Moment hierarchy for a compass-type model on the Shastry–Sutherland lattice, K = (−1, −1, −1)

Spins 1/2 with Pauli matrices σ = (X, Y, Z) sit on the infinite Shastry–Sutherland lattice (a square lattice with orthogonal diagonal dimers, equivalent to the tiling 3².4.3.4). Its 2D cell has four sites (A1 to A4), and A2(−1,0) is A2 shifted by (−1,0) cells. Each cell's ten bonds form three symmetry classes:
class 1, K₁ = −1: x-bonds A1–A2, A1–A2(−1,0), A3–A4, A3–A4(−1,0) (making chains)
class 2, K₂ = −1: y-bonds A1–A3, A2–A4; z-bonds A1–A3(0,1), A2–A4(0,1) (making chains)
class 3, K₃ = −1: y-bond A1–A4(−1,1); z-bond A2–A3 (making dimers)
H = Σ K σᵞᵢσᵞⱼ counts each bond once. Here γ is the bond's own axis. Bound the ground-state energy per site, e.

Bounds and proved ranges are rounded outwards (lower ends down, upper ends up), and a tiny safety margin can shift even round values. Gaps and percentages come from the printed numbers.

Let k₁, k₂, k₃ be the means of ⟨σᵞσᵞ⟩ over each class. Then e = −k₁ − k₂ − 0.5 k₃. A symmetry that permutes the bonds' axes permutes X, Y and Z with them, by a rotation that includes time reversal if the permutation is odd. Squares give a first bound. Products are symmetrized, so that anticommuting strings cancel, and a string outside H is bounded by ±1.
Call A1 site 0 and A2, A2(−1,0), A3, A3(0,1), A4(−1,1) sites 1 to 5, with T₁ = X₀X₁+X₀X₂, T₂ = Y₀Y₃+Z₀Z₄ and T₃ = Y₀Y₅. For V = −3 + T₁ + T₂ + T₃,
  0 ≤ V² = 9 − 6T₁ − 6T₂ − 6T₃ + T₁² + 2T₁T₂ + 2T₁T₃ + T₂² + 2T₂T₃ + T₃².
On average T₁ = 2k₁, T₂ = 2k₂, T₃ = k₃, T₁² ≤ 4, T₁T₂ = 0, T₁T₃ = 0, T₂² = 2, T₂T₃ ≤ 1 and T₃² = 1, so −12k₁ − 12k₂ − 6k₃ ≥ −18.
Multiplying by 1/12 gives e ≥ −1.5000.

Any state bounds e from above. These repeat a unit along the given cell vectors, perhaps with commuting or disjoint gates on top, so that interval arithmetic can evaluate them on the infinite lattice.
optimized unit | repeated by | e ≤
four unentangled spins | (1,0) (0,1) | −1 + 10⁻⁶
four spins with 10 commuting gates exp(−iθSᶻSᶻ), one a bond, in local axes | (1,0) (0,1) | −1.1766
one 16-site cluster | (2,0) (0,2) | −1.1334
one 16-site cluster joined by three 4-site gates | (2,1) (0,2) | −1.1869

The matrix ⟨P†Q⟩ over any list of operators is positive semidefinite in every state. A ground state averaged over symmetries keeps its energy, so entries can be equated under translations and 4 point operations, and many vanish or coincide by spin symmetries and time reversal. Optimizing over the remaining entries, or moments, is a semidefinite program, whose dual certificate is verified in interval arithmetic. The list is centred on A1, with 1 included, and reach is the sum of an operator's sites' distances from the centre, in bonds. For example, with A1, A2, A3, A3(0,1) as sites 0 to 3, the matrix's real part includes
P \ Q | X₀ | X₁ | iY₀Z₃ | iZ₀Y₂
X₀ | 1 | k₁ | −k₂ | k₂
X₁ | k₁ | 1 | 0 | 0
iY₀Z₃ | −k₂ | 0 | 1 | 0
iZ₀Y₂ | k₂ | 0 | 0 | 1

rung | operators added (how many) | moments | e ≥ | relative gap to −1.1869 | uncertified k₁, k₂, k₃ | seconds
1 | X, Y, Z to reach 1 (18); H's own bond strings to reach 1 (5) | 6 | −1.4578 | 23% | 0.69, 0.51, 0.51 | <0.1
2 | X, Y, Z to reach 3 (99); H's own bond strings to reach 4 (31) | 169 | −1.4578 | 23% | 0.69, 0.51, 0.51 | <0.1
3 | other Pauli strings on bonds to reach 2 (64) | 204 | −1.2894 | 8.6% | 0.68, 0.39, 0.43 | <0.1
4 | products of spins two steps apart to reach 2 (162) | 653 | −1.2741 | 7.3% | 0.69, 0.38, 0.41 | 0.3
5 | three-spin products to reach 2 (270) | 1308 | −1.2600 | 6.2% | 0.68, 0.38, 0.39 | 1
6 | H's own bond strings to reach 11 (228); other Pauli strings on bonds to reach 5 (432); products of spins two steps apart to reach 3 (324); three-spin products to reach 3 (675) | 6926 | −1.2328 | 3.9% | 0.69, 0.36, 0.37 | 76
Three-spin products live on connected triples.

Starting from rung 5's −1.2600, each group of operators is either dropped or extended by one shell, and the extensions' gains were used to choose rung 6:
operators | e ≥ if dropped | next reach (how many) | moments | e ≥ if extended
X, Y, Z | −1.2682 | 4 (162) | 2228 | −1.2566
H's own bond strings | −1.2710 | 5 (54) | 1496 | −1.2520
other Pauli strings on bonds | −1.2680 | 3 (176) | 1615 | −1.2548
products of spins two steps apart | −1.2725 | 3 (324) | 2107 | −1.2548
three-spin products | −1.2741 | 3 (675) | 2456 | −1.2511
Dropping three-spin products costs most, 0.0141 or 19% of that rung's gap. Of the extensions that were run, that of three-spin products gains most, 0.0089 or 12% of that rung's gap.

Rung 6 raises the −1.5000 worked out above to −1.2328, with a separate certificate that isn't printed. So −1.2328 ≤ e ≤ −1.1869, which is 0.1869 to 0.2328 below the unentangled state's −1. Diagonalizing 16 sites with periods (2,0) (0,2) gives an uncertified −1.2112. Minimizing and maximizing a mean under rung 5 and e ≤ −1.1869 bounds it too.
symmetry-averaged mean | rung 6, uncertified | best trial state | proved range
k₁ | 0.689 | 0.814 | 0.336 to 0.924
k₂ | 0.360 | 0.247 | 0.149 to 0.578
k₃ | 0.368 | 0.252 | 0.079 to 0.679

At other values of K₂, rung 5 and a state with commuting gates, its repeating unit and angles chosen afresh for each row, give these bounds, beside the rung's uncertified means:
K₂ | e ≥ | e ≤ | relative gap | k₁ | k₂ | k₃
−1.75 | −1.6221 | −1.4151 | 15% | 0.42 | 0.56 | 0.46
−1.5 | −1.4879 | −1.2766 | 17% | 0.49 | 0.52 | 0.45
−1.25 | −1.3657 | −1.2378 | 10% | 0.58 | 0.46 | 0.43
−0.75 | −1.1754 | −1.1275 | 4.2% | 0.78 | 0.29 | 0.35
−0.5 | −1.1149 | −1.0916 | 2.1% | 0.86 | 0.19 | 0.32
0 | −1.0656 | −1.0624 | 0.30% | 0.93 | 0.00 | 0.27